A quantum dot of 17 unit cubes in three layers

Layer 1:
· · ·
A B C
D · ·

Layer 2:
E · ·
F G H
I J K

Layer 3:
L · ·
M N O
· P Q

Layers are stacked along z, with x to the right and y up the page. Bound the lowest eigenvalue λ of the continuum −∇² in the union of A to Q, with ψ = 0 on its surface. Where is the coarse lower bound's slack?

Bounds are rounded outwards (lower ones down, upper ones up). Gaps come from the printed bounds.

Enlarging the dot lowers λ, so the enclosing 3×3×3 box gives λ ≥ π²(1/9 + 1/9 + 1/9) ≥ 3.289. The ball of the same volume 17, with a radius just under 1.5951, lies lower too (Faber–Krahn), so λ ≥ π²/1.5951² ≥ 3.879. Along a wall-to-wall chord of length ℓ, the kinetic energy is at least π²/ℓ² per unit probability. Summed over the axis-parallel chords through a point, 1/ℓ² is 1/9 + 1/9 + 1/9 = 1/3 in F; 1/9 + 1/9 + 1/4 = 17/36 in A, G, H, I, M, N and O; 1/9 + 1/4 + 1/4 = 11/18 in J and K; 1/4 + 1/4 + 1/4 = 3/4 in P and Q; 1/9 + 1/9 + 1 = 11/9 in B and C; 1/9 + 1/4 + 1 = 49/36 in E; and no less in D and L. So λ ≥ π²/3 ≥ 3.289.

A plane section, which costs at least its own lowest level (certified separately), can replace two of the chords. Each cube then pays for its section and for the chord normal to it.

normal | sections and their lower bounds | a cheapest cube | λ ≥
x | ADEFILM 3.68; BGJNP, CHKOQ 4.69 | A: 3.68 + π²/9 | 4.77
y | ABCFGHMNO 2.19; DIJKPQ 4.66; EL 12.33 | F: 2.19 + π²/9 | 3.28
z | EFGHIJK 3.47; LMNOPQ 4.66; ABCD 9.35 | F: 3.47 + π²/9 | 4.56

The inscribed 2×2×2 box GHJKNOPQ gives λ ≤ 3π²/4 ≤ 7.403. A better trial state mixes the normalized ground states of three boxes, each extended by zero: u₁ on GHJKNOPQ (2×2×2, level 7.403), u₂ on ABCFGHMNO (3×1×3, level 12.07) and u₃ on FGHIJK (3×2×1, level 13.44). Where they overlap, (∫uᵢuⱼ, ∫∇uᵢ·∇uⱼ) is (0.394, 1.84) for u₁u₂; (0.486, 2.94) for u₁u₃; (0.429, 2.01) for u₂u₃. These are rounded to the safe side, and ψ = 10u₁ + 2u₂ + u₃ has ∫ψ² ≥ 132.196 and ∫|∇ψ|² ≤ 942.46, so λ ≤ 7.130.

Hersch's method gives each shared face its own number p, and adds p∫ψ² over that face to the energy on one side and −p∫ψ² on the other, which changes nothing in total. Each cube then separates into intervals with these Robin coefficients at their ends (∞ at walls), and λ is at least the lowest cube's level. The table gives each interval's two coefficients and its ground state, with rounded constants and coordinates measured within the cube, and adds up the exact levels, each rounded down.

cube | x ends: ground state | y | z | level ≥
A | (∞, 0.4): sin(1.79x) | (1, ∞): sin(2.03(1−y)) | (∞, −1.4): sinh(1.14z) | 3.20 + 4.11 − 1.31 = 6.00
B | (−0.4, 0.5): sinh(0.311(1−x) + 0.73) | (∞, ∞): sin(πy) | (∞, −2): sinh(1.92z) | −0.10 + 9.86 − 3.67 = 6.09
C | (−0.5, ∞): sin(1.17(1−x)) | (∞, ∞): sin(πy) | (∞, −2.3): sinh(2.25z) | 1.35 + 9.86 − 5.06 = 6.15
D | (∞, ∞): sin(πx) | (∞, −1): y | (∞, −2): sinh(1.92z) | 9.86 − 3.67 = 6.19
E | (∞, ∞): sin(πx) | (−2.6, ∞): sinh(2.57(1−y)) | (∞, 0.3): sin(1.74z) | 9.86 − 6.61 + 3.03 = 6.28
F | (∞, −0.3): sin(1.35x) | (0.8, 2.6): sin(1.52(1−y) + 0.53) | (1.4, 0.9): cos(1.37z − 0.79) | 1.82 + 2.32 + 1.88 = 6.02
G | (0.3, 0.5): cos(0.861x − 0.34) | (0.6, ∞): sin(1.88(1−y)) | (2, 0.4): sin(1.30z + 0.57) | 0.74 + 3.53 + 1.67 = 5.94
H | (−0.5, ∞): sin(1.17(1−x)) | (0.3, ∞): sin(1.74(1−y)) | (2.3, 0.2): sin(1.24z + 0.49) | 1.35 + 3.03 + 1.53 = 5.91
I | (∞, −0.9): sin(0.542x) | (∞, −0.8): sin(0.759y) | (2, ∞): sin(2.29(1−z)) | 0.29 + 0.57 + 5.23 = 6.09
J | (0.9, 0.4): cos(1.06x − 0.70) | (∞, −0.6): sin(1.05y) | (∞, 0.7): sin(1.92z) | 1.12 + 1.10 + 3.68 = 5.90
K | (−0.4, ∞): sin(1.26(1−x)) | (∞, −0.3): sin(1.35y) | (∞, 0.1): sin(1.63z) | 1.59 + 1.82 + 2.66 = 6.07
L | (∞, ∞): sin(πx) | (−2.4, ∞): sinh(2.36(1−y)) | (−0.3, ∞): sin(1.35(1−z)) | 9.86 − 5.56 + 1.82 = 6.12
M | (∞, −0.9): sin(0.542x) | (∞, 2.4): sin(2.36y) | (−0.9, ∞): sin(0.542(1−z)) | 0.29 + 5.58 + 0.29 = 6.16
N | (0.9, 0.4): cos(1.06x − 0.70) | (0.4, ∞): sin(1.79(1−y)) | (−0.4, ∞): sin(1.26(1−z)) | 1.12 + 3.20 + 1.59 = 5.91
O | (−0.4, ∞): sin(1.26(1−x)) | (−0.1, ∞): sin(1.50(1−y)) | (−0.2, ∞): sin(1.43(1−z)) | 1.59 + 2.26 + 2.05 = 5.90
P | (∞, 0.6): sin(1.88x) | (∞, −0.4): sin(1.26y) | (−0.7, ∞): sin(0.921(1−z)) | 3.53 + 1.59 + 0.84 = 5.96
Q | (−0.6, ∞): sin(1.05(1−x)) | (∞, 0.1): sin(1.63y) | (−0.1, ∞): sin(1.50(1−z)) | 1.10 + 2.66 + 2.26 = 6.02

Hence λ ≥ 5.90, set by J and O, which beats the planes' 4.77. Subdividing tightens this. Each row below uses the optimal p on its grid for the lower bound, and Rayleigh–Ritz with piecewise triquadratic functions for the upper one. Graded parts grow as 1:3:5 from both ends.

parts per side | numbers p | functions | lower | upper | gap/upper | time
1 | 27 | 57 | 5.98 | 6.68 | 10% | 10 ms
2 equal | 312 | 739 | 6.21 | 6.58 | 5.6% | 50 ms
4 equal | 2880 | 7239 | 6.37 | 6.54 | 2.6% | 0.7 s
4 graded | 2880 | 7239 | 6.41 | 6.53 | 1.8% | 0.9 s
6 graded | 10152 | 26027 | 6.462 | 6.521 | 0.90% | 8.1 s

With undivided cubes, the best p makes all 17 levels equal, and their Lagrange multipliers act as probabilities. On the best trial state the 17 inequalities have a total slack of 6.521 − 5.98 ≈ 0.54. The shares, uncertified, are:

cube | multiplier | trial probability | slack
G | 22.7% | 21.9% | 24.6%
J | 14.2% | 13.9% | 17.5%
N | 11.4% | 12.4% | 14.2%
H | 7.6% | 10.5% | 6.4%
P | 8.2% | 9.0% | 4.1%
K | 5.8% | 8.0% | 1.0%
O | 4.8% | 7.3% | 0.3%
Q | 5.1% | 6.8% | 0.9%
F | 9.0% | 4.9% | 10.9%
I | 3.2% | 1.6% | 7.2%
M | 2.5% | 1.2% | 6.4%
B | 1.9% | 1.1% | 2.4%
A | 1.5% | 0.6% | 1.6%
C | 0.5% | 0.4% | 0.8%
D | 0.7% | 0.2% | 0.7%
E | 0.5% | 0.1% | 0.7%
L | 0.4% | 0.1% | 0.3%